Glauber dynamics of the Ising ferromagnet on the square bilayer

Every site of the square bilayer (each site has 4 in-plane bonds and 1 interlayer bond) has a spin + or −. A configuration's weight has a factor 5/4 per in-plane bond with equal spins and 2 per interlayer bond with equal spins. At rate 1 each site is redrawn given the rest. Bound the generator's least nonzero decay rate Δ, for all large periodic systems whose sides are multiples of 6 cells.

All bounds and ranges are rounded outwards (lower limits down, upper ones up). The percentage width comes from the printed bounds.

Dobrushin's bound. A one-site difference between two coupled copies heals at rate 1. It spreads to a neighbour no faster than its influence, the total variation by which it changes that neighbour's law. So Δ ≥ 1 − Σ influence. Throughout, outside neighbours are treated as independent, even if shared or adjacent, which only adds cases. A site's law, as one neighbour (the partner) changes, with one row for each value of its odds:
other neighbours | odds +:− without the partner | P(+) if the partner is +, − | influence (decimals rounded up)
in-plane bond:
in-plane +++, interlayer + | 125:32 | 625/753, 25/33 | 200/2761
in-plane +++, interlayer − | 125:128 | 625/1137, 25/57 | 800/7201
in-plane ++−, interlayer + | 5:2 | 25/33, 2/3 | 1/11
in-plane ++−, interlayer − | 5:8 | 25/57, 1/3 | 2/19
in-plane +−−, interlayer + | 8:5 | 2/3, 32/57 | 2/19
in-plane +−−, interlayer − | 2:5 | 1/3, 8/33 | 1/11
in-plane −−−, interlayer + | 128:125 | 32/57, 512/1137 | 800/7201
in-plane −−−, interlayer − | 32:125 | 8/33, 128/753 | 200/2761
interlayer bond:
in-plane ++++ | 625:256 | 625/753, 625/1137 | 0.2804
in-plane +++− | 25:16 | 25/33, 25/57 | 200/627
in-plane ++−− | 1:1 | 2/3, 1/3 | 1/3
in-plane +−−− | 16:25 | 32/57, 8/33 | 200/627
in-plane −−−− | 256:625 | 512/1137, 128/753 | 0.2804
With the largest influences rounded up, 1 − (4·0.1111 + 1·1/3) gives Δ ≥ 0.222.

Pairs. Minus the generator is a sum H of projectors hₓ = 1 − (conditional average over site x), which commute unless adjacent, so H² ≥ H + Σ{h,h′} over bonds. Also {h,h′} ≥ −c(h + h′), with c the two sites' maximal correlation given the rest. The largest distinct values:
bond | their odds without each other | joint weights | c²
in-plane | 125:128, 125:128 | [[15625,12800], [12800,16384]] | 0.01234
interlayer | 1:1, 1:1 | [[2,1], [1,2]] | 3²/(3·3·3·3) = 1/9
So the largest c on each bond equals the largest influence, and this gains nothing on Dobrushin.

The coefficient of h may depend on the other sites, which h leaves alone. An exact check shows {h,h′} + ah + a′h′ ≥ 0 with these a, listed by the site's odds without its partner, for partner +, −:
in-plane bond: 125:32 → 0.08, 0.08; 125:128 → 0.12, 0.11; 128:125 → 0.11, 0.12; 5:2 → 0.1, 0.09; 5:8 → 0.11, 0.11; 8:5 → 0.11, 0.11; 32:125 → 0.08, 0.08; 2:5 → 0.09, 0.1
interlayer bond: 625:256 → 0.41, 0.25; 25:16 → 0.37, 0.3; 256:625 → 0.25, 0.41; 1:1 → 0.34, 0.34; 16:25 → 0.3, 0.37
Over its bonds, a site's a add up, for example, to 0.08 + 3·0.1 + 0.37 = 0.75 amid in-plane +++−, interlayer +; 2·0.09 + 2·0.11 + 0.34 = 0.74 amid in-plane ++−−, interlayer +; 4·0.12 + 0.25 = 0.73 amid in-plane ++++, interlayer −; 0.11 + 3·0.11 + 0.3 = 0.74 amid in-plane +++−, interlayer −; 2·0.11 + 2·0.09 + 0.34 = 0.74 amid in-plane ++−−, interlayer −; 0.11 + 3·0.11 + 0.3 = 0.74 amid in-plane +−−−, interlayer +; 0.08 + 3·0.1 + 0.37 = 0.75 amid in-plane +−−−, interlayer −. The largest possible sum is 0.75, so Δ ≥ 0.25.

Clusters. A semidefinite program shares the products in H² among the bonds and the connected sets of k sites, so that each set's Σb{h,h′} + Σah is ≥ 0 for every boundary. Then Δ ≥ 1 − Σa, summed over the sets that contain a site.
k | shapes | boundary cases | Δ ≥ (each a constant) | Δ ≥ (each a depends on the neighbours) | unknowns in the latter | seconds
2 | 2 | 51 | 0.222 | 0.279 | 26 | 0.03
3 | 2 | 427 | 0.253 | 0.286 | 107 | 0.5
4 | 7 | 4042 | 0.278 | 0.292 | 299 | 50
Without the positive products of non-neighbours, k = 4 gives 0.290.

Upper bound. Δ ≤ ⟨H²⟩/⟨H⟩ for any test function. Take Σεₓuₓ, with u = 1, −1 on +, − and ε of one sign. With dₓ = hₓuₓ, the ratio is 1 + 2Σ_bonds Re(ε*ε′)⟨dd′⟩/Σ_sites |ε|²⟨d²⟩. Each average lies between its extremes over all boundary conditions of a surrounding patch:
patch | ⟨d²⟩ | ⟨dd′⟩ in-plane | ⟨dd′⟩ interlayer | Δ ≤
10 sites (0.03 s) | 0.791 to 0.863 | −0.085 to −0.0702 | −0.274 to −0.252 | 0.383
14 sites (0.05 s) | 0.817 to 0.846 | −0.0827 to −0.0742 | −0.271 to −0.257 | 0.346
20 sites (0.8 s) | 0.827 to 0.843 | −0.0802 to −0.0775 | −0.269 to −0.263 | 0.321
Per cell, the last is 1 + (−8·0.0775 − 2·0.263)/(2·0.843). So 0.292 ≤ Δ ≤ 0.321, a width of 9.0% of the upper bound.